A bulk donor with Rashba coupling

In effective atomic units, H = ½p² + 0.2(σ_xp_y − σ_yp_x) − 1/r, with Pauli matrices σ. Enclose E, the lowest level with J_z = L_z + σ_z/2 = 3/2 and even parity in z, in the 3D continuum.

Bounds are rounded outwards (lower ones down, upper ones up), and each ε up to which W ≥ 0 is proved is rounded down. Gaps and percentages come from the printed numbers.

Without the attraction, H₀ has the lowest band ½p² − √((0.2p_y)² + (0.2p_x)²). Its minimum is at |p| = 0.2, where the energy is E₀ = −0.2²/2 = −0.02.

Absorbing the coupling into a matrix gauge field costs at most (0.04 + 0.04)/2, so the diamagnetic inequality gives E ≥ −0.5 − 0.04 = −0.54. Giving 0.355p² to the attraction puts its lowest level in this sector, n = 2, at −0.125/0.71. Then the band of H₀ − 0.355p² starts at −0.2²/0.58 = −2/29. Together, E ≥ −0.2451. From above, the trial function r e^(−λr) with nℓ, m, spin = 2p, 1, ↑ has ⟨H⟩ = 0.5λ² − 0.5λ, and λ = 0.5 gives E ≤ −0.125.

To prove E ≥ ε, show that H − ε has no negative eigenvalue. For a share t of the kinetic energy, write H − ε = [t(p² + λ²)/2 − 1/r] + W. The bracket is diagonal in the Sturmians, which are Coulomb functions with the common exponent λ and ⟨1/r⟩ = 1. Its entries are tλn − 1, with n = radial nodes + ℓ + 1, so only the first few are negative. If W ≥ 0, then W ≥ WP(PWP)⁻¹PW for any projector P (Aronszajn), and with P on a few Sturmians that leaves a finite matrix. For one function φ, with w = ⟨s, Wφ⟩ on each Sturmian s, the determinant changes sign, so that one negative eigenvalue is lifted, if ⟨φ, Wφ⟩ + Σw²/(tλn − 1) < 0. Sturmians left out of a table have w = 0.

Take t = 0.7, λ = 0.6 and ε = −0.194. Then the band of H₀ − 0.35p² starts at −0.2²/0.6 = −1/15. That is at least ε + tλ²/2 = −0.068, so W ≥ 0. For the single Sturmian φ with nℓ, m, spin = 2p, 1, ↑,
  Wφ = [0.36/r + 0.014 + 0.2(σ_xp_y − σ_yp_x)]φ.
The table has each operator's element between s and φ at λ = 1. By scaling, w is their sum with the weights 0.014/0.6 ≈ 0.023333 and 0.2, plus 0.36 for s = φ.
s (nℓ, m, spin) | overlap | σ_xp_y − σ_yp_x | w | tλn − 1 | w²/(tλn − 1)
2p, 1, ↑ | 2 | 0 | 0.4067 | −0.16 | −1.034
3p, 1, ↑ | −1 | 0 | −0.02333 | 0.26 | 0.0021
3d, 2, ↓ | 0 | −2 | −0.4000 | 0.26 | 0.6154
The last column and ⟨φ, Wφ⟩ = 0.4067 add up to −0.0098 < 0. That lifts the bracket's only negative entry, so E ≥ −0.194.

A mixture φ = Σ c·s does better, at t = 0.67, λ = 0.6 and ε = −0.183. Then the band of H₀ − 0.335p² starts at −0.2²/0.66 = −2/33. That covers ε + tλ²/2 = −0.0624. With ⟨X⟩ for ⟨s, Xφ⟩ at λ = 0.6,
  w = ⟨s, Wφ⟩ = 0.198·n·c + 0.003⟨1⟩ + 0.2⟨σ_xp_y − σ_yp_x⟩.
s (nℓ, m, spin) | c | ⟨1⟩ | ⟨σ_xp_y − σ_yp_x⟩ | w | tλn − 1 | w²/(tλn − 1)
2p, 1, ↑ | 15 | 50.00 | −14.00 | 3.290 | −0.196 | −55.23
3p, 1, ↑ | 0 | −25.00 | 0 | −0.07500 | 0.206 | 0.027
3d, 2, ↓ | 7 | 35.00 | −30.00 | −1.737 | 0.206 | 14.65
4p, 1, ↑ | 0 | 0 | 4.427 | 0.8854 | 0.608 | 1.289
4d, 2, ↓ | 0 | −14.29 | 0 | −0.04287 | 0.608 | 0.0030
4f, 1, ↑ | 0 | 0 | −5.422 | −1.084 | 0.608 | 1.933
Here Σ cw = 37.19 and the last column sums to −37.33. Their total is negative, so E ≥ −0.183.

Now P takes all Sturmians with n ≤ N. The upper bound is Rayleigh–Ritz's in the same shells, with its own λ, and both are checked in interval arithmetic.
N | functions | λ | t | lower | upper | gap/binding | seconds, given λ
2 | 1 | 0.6 | 0.7 | −0.194 | −0.125 | 0.43 | 0.007
3 | 3 | 0.6 | 0.67 | −0.1829 | −0.1800 | 0.018 | 0.008
4 | 6 | 0.6 | 0.67 | −0.181884 | −0.18157 | 0.0019 | 0.01
6 | 15 | 0.6 | 0.67 | −0.18182119 | −0.18182028 | 5.6e-6 | 0.008
8 | 28 | 0.6 | 0.67 | −0.1818210182 | −0.1818210162 | 1.2e-8 | 0.009
The binding energy obeys 0.1618210162 ≤ E₀ − E ≤ 0.1618210182, and relative gaps use its lower end. The earlier lower bounds fall short of the best upper one by 221% (diamagnetic inequality), 39% (shared kinetic energy), 7.5% (one-function projection) and 0.73% (mixture).

Perturbation theory from −1/8 adds −0.08 (ℓ = 2) at second order. Its total, −0.2050, is below the best lower bound by 14% of the binding energy.

At N = 4 and λ = 0.6, a small t leaves more Sturmians with tλn < 1, and a large t makes W ≥ 0 fail sooner:
t | 1/(tλ) | W ≥ 0 is proved up to ε = | lower
0.07 | 23.8 | −0.0342 | none found
0.2 | 8.33 | −0.0610 | none found
0.4 | 4.17 | −0.1054 | −0.1837
0.67 | 2.49 | −0.1813 | −0.181884
0.83 | 2.01 | −0.2671 | −0.2671

The best Ritz function's moments (uncertified), with the first trial's in brackets, are ⟨1/r⟩ ≈ 0.271 (0.250), ⟨r⟩ ≈ 4.54 (5.00), ⟨σ_xp_y − σ_yp_x⟩ ≈ −0.461 (0) and ⟨σ_z⟩ ≈ 0.435 (1.00). The weights of ℓ = 1, 2 and 3 are 0.7113, 0.2820 and 0.0060, with the rest at higher ℓ.

Other levels, bounded the same way:
sector | level | lower | upper | level − E ≥ | ≤
J_z = 1/2, even in z | 1 | −0.53859 | −0.53856 | −0.35677 | −0.35673
J_z = 5/2, even in z | 1 | −0.11220 | −0.11219 | 0.06962 | 0.06964
J_z = 1/2, odd in z | 1 | −0.15926 | −0.15925 | 0.02256 | 0.02258

The sector's lowest level of H + g(σ_xp_y − σ_yp_x) is concave in g, and its slope is the mean ⟨σ_xp_y − σ_yp_x⟩. So the chords between lower bounds at ±g and E ≤ −0.1818210162 enclose that mean.
g | lower at g | lower at −g | mean ≥ | ≤
0.06 | −0.2114402095 | −0.1564233195 | −0.494 | −0.423
0.006 | −0.1846061391 | −0.1790775021 | −0.4642 | −0.4572
0.0006 | −0.1820976709 | −0.1815447815 | −0.46110 | −0.46039